TM gap above band 3 of a centred rectangular photonic crystal of round rods, with plane group c2mm

Light in the plane of an infinite crystal obeys −∇²E = (2πν)² εE, for the field perpendicular to the plane, where ν is 1 over the vacuum wavelength. The cell is spanned by perpendicular vectors of lengths 1 and 1.25, with the extra translation (1/2, 1/2). With centres in fractional coordinates, ε = 9 in a disc of radius 0.23 centred at (0, 0); and ε = 1 elsewhere. Bound max ν₃(k) and min ν₄(k) over the Brillouin zone.

Bounds, including that on |k|, are rounded outwards (lower ones down, upper ones up). So are the percentages that bound gap/midgap, which come from the printed bounds on ν.

Wave vectors are listed in the reciprocal basis, so exp(2πi G·r) is periodic for integers G = (h, j) with h + j even, and |G|² = h² + 0.64j². The discs fill f = 2×π×0.23²/1.25 ≈ 0.2659 of the cell. So ε has mean 3.127 and Fourier coefficients 8 × f F S, where F = 2J₁(x)/x at x = 2π|G| × radius, and S is the mean of exp(−2πi G·r) over the centres. These are the first few, with each entry calculated from unrounded values:

G | G² | x | F | S | coefficient
(1, 1) | 1.64 | 1.85 | 0.629 | 1 | 1.338
(0, 2) | 2.56 | 2.31 | 0.465 | 1 | 0.989
(2, 0) | 4 | 2.89 | 0.262 | 1 | 0.558
(2, 2) | 6.56 | 3.70 | 0.029 | 1 | 0.061
(1, 3) | 6.76 | 3.76 | 0.016 | 1 | 0.034
(3, 1) | 9.64 | 4.49 | −0.101 | 1 | −0.216
(0, 4) | 10.24 | 4.62 | −0.113 | 1 | −0.241

Write [g] for a function's matrix in the kept plane waves. Ritz's method, with [ε], gives upper bounds. By Cauchy–Schwarz, multiplication by a positive g is at least the operator that is [1/g]⁻¹ on those waves and 0 on the rest. Apply that to g = c − ε, with a constant c > 9. The omitted waves then decouple and see ε = c. So replacing [ε] by c − [1/g]⁻¹ gives lower bounds, so long as each omitted wave has |k + G|² ≥ cν².

Symmetry and time reversal leave 1/4 of the zone, a quadrilateral with corners Γ = (0, 0), (0, 1), (41/50, 0) and (9/50, 1). There |k| ≤ 0.820, so c = (least omitted |G| − 0.820)²/0.87², rounded down, serves up to ν = 0.87. Where a coarse search puts the edges:

waves | next G² | c | ν₃ at Γ | ν₄ at Γ | time
17 | 9.64 | 6.89 | ≤ 0.605, no lower bound | ≤ 0.731, no lower bound | 2 ms
41 | 23.04 | 20.9 | [0.589, 0.602] | [0.7143, 0.7205] | 6 ms
131 | 66.56 | 71.1 | [0.5988, 0.6003] | [0.71908, 0.71974] | 25 ms
349 | 179.84 | 209 | [0.59986, 0.60015] | [0.71951, 0.71965] | 0.3 s

With 349 waves, the symmetry points and corners have:

k | vacuum ν² | ν₃ | ν₄
Γ | 0, 41/25 (×4) | [0.599, 0.601] | [0.719, 0.720]
(1/2, 1/2) | 0.41 (×2), 1.69 (×2) | [0.598, 0.599] | [0.800, 0.802]
(0, 1) | 16/25 (×2), 1 (×2) | [0.540, 0.541] | [0.749, 0.750]
(41/50, 0) | 0.67 (×3), 1.39 | [0.522, 0.523] | [0.770, 0.771]

The quadratic form is convex in k. So on a triangle, the top Ritz value in the centre's three lowest states is greatest at a corner, and bounds ν₃ from above. Five triangles give ν₃ ≤ 0.6574:

corners | its ν there
Γ, (0, 1), (9/100, 1/2) | 0.6413, 0.5552, 0.5733
Γ, (41/100, 0), (1/2, 1/2) | 0.6440, 0.5744, 0.6220
Γ, (1/2, 1/2), (9/50, 1) | 0.6574, 0.6242, 0.5627
(9/100, 1/2), (0, 1), (9/50, 1) | 0.5866, 0.5497, 0.5326
(41/100, 0), (41/50, 0), (1/2, 1/2) | 0.5694, 0.5375, 0.6406

For ν₄, take the lower-bound form, replace it by its tangent in k at the centre, and add a large penalty, of rank three, on its own three lowest states there. The least eigenvalue is then at most ν₄², and concave in k, so it's least at a corner. Five triangles give ν₄ ≥ 0.6254, as the worst cell keeps the better bound that the same test gave on a larger cell, from which it was cut:

corners | its ν there | bound kept from a larger cell
Γ, (0, 1), (9/100, 1/2) | 0.6408, 0.6622, 0.7894 | –
Γ, (1/2, 1/2), (9/100, 1/2) | 0.6619, 0.7699, 0.7785 | –
Γ, (41/50, 0), (1/2, 1/2) | 0.6157, 0.7154, 0.7671 | 0.6254 on Γ, (41/50, 0), (9/50, 1)
(9/100, 1/2), (0, 1), (9/50, 1) | 0.7627, 0.7318, 0.7540 | –
(9/100, 1/2), (1/2, 1/2), (9/50, 1) | 0.7697, 0.7660, 0.7363 | –

Now bisect the worst cell repeatedly, each half keeping its parent's bound if that is better.

triangles | max ν₃ ≤ | min ν₄ ≥ | gap/midgap ≥ | time
2 + 2 | 0.6646 | 0.5815 | not proved | 0.1 s
5 + 5 | 0.6574 | 0.6254 | not proved | 0.3 s
20 + 20 | 0.6123 | 0.7129 | 15.1% | 1.4 s
80 + 80 | 0.6003 | 0.7195 | 18.0% | 5.7 s
240 + 80 | 0.6002 | 0.7195 | 18.0% | 8.7 s

So 0.6002 < ν < 0.7195 has no TM mode. Conversely ν₃ ≥ 0.59986 at Γ and ν₄ ≤ 0.71965 there too, which encloses both edges and limits the ratio to 18.2%. Before rounding, the cutoff's uncertainty in those two levels makes up nearly all of the enclosures' combined width. Those two Ritz states hold 94% and 59% of their electric energy where ε = 9.

With 143 waves and other sizes:

radius | max ν₃ | min ν₄
0.2 | [0.661, 0.666] | [0.735, 0.736]
0.22 | [0.617, 0.621] | [0.726, 0.728]
0.24 | [0.581, 0.584] | [0.709, 0.711]
0.26 | [0.551, 0.554] | [0.669, 0.673]

Raising ε anywhere lowers every frequency, so 0.666 < ν < 0.669 stays free of TM modes even if each radius errs independently by up to 0.03.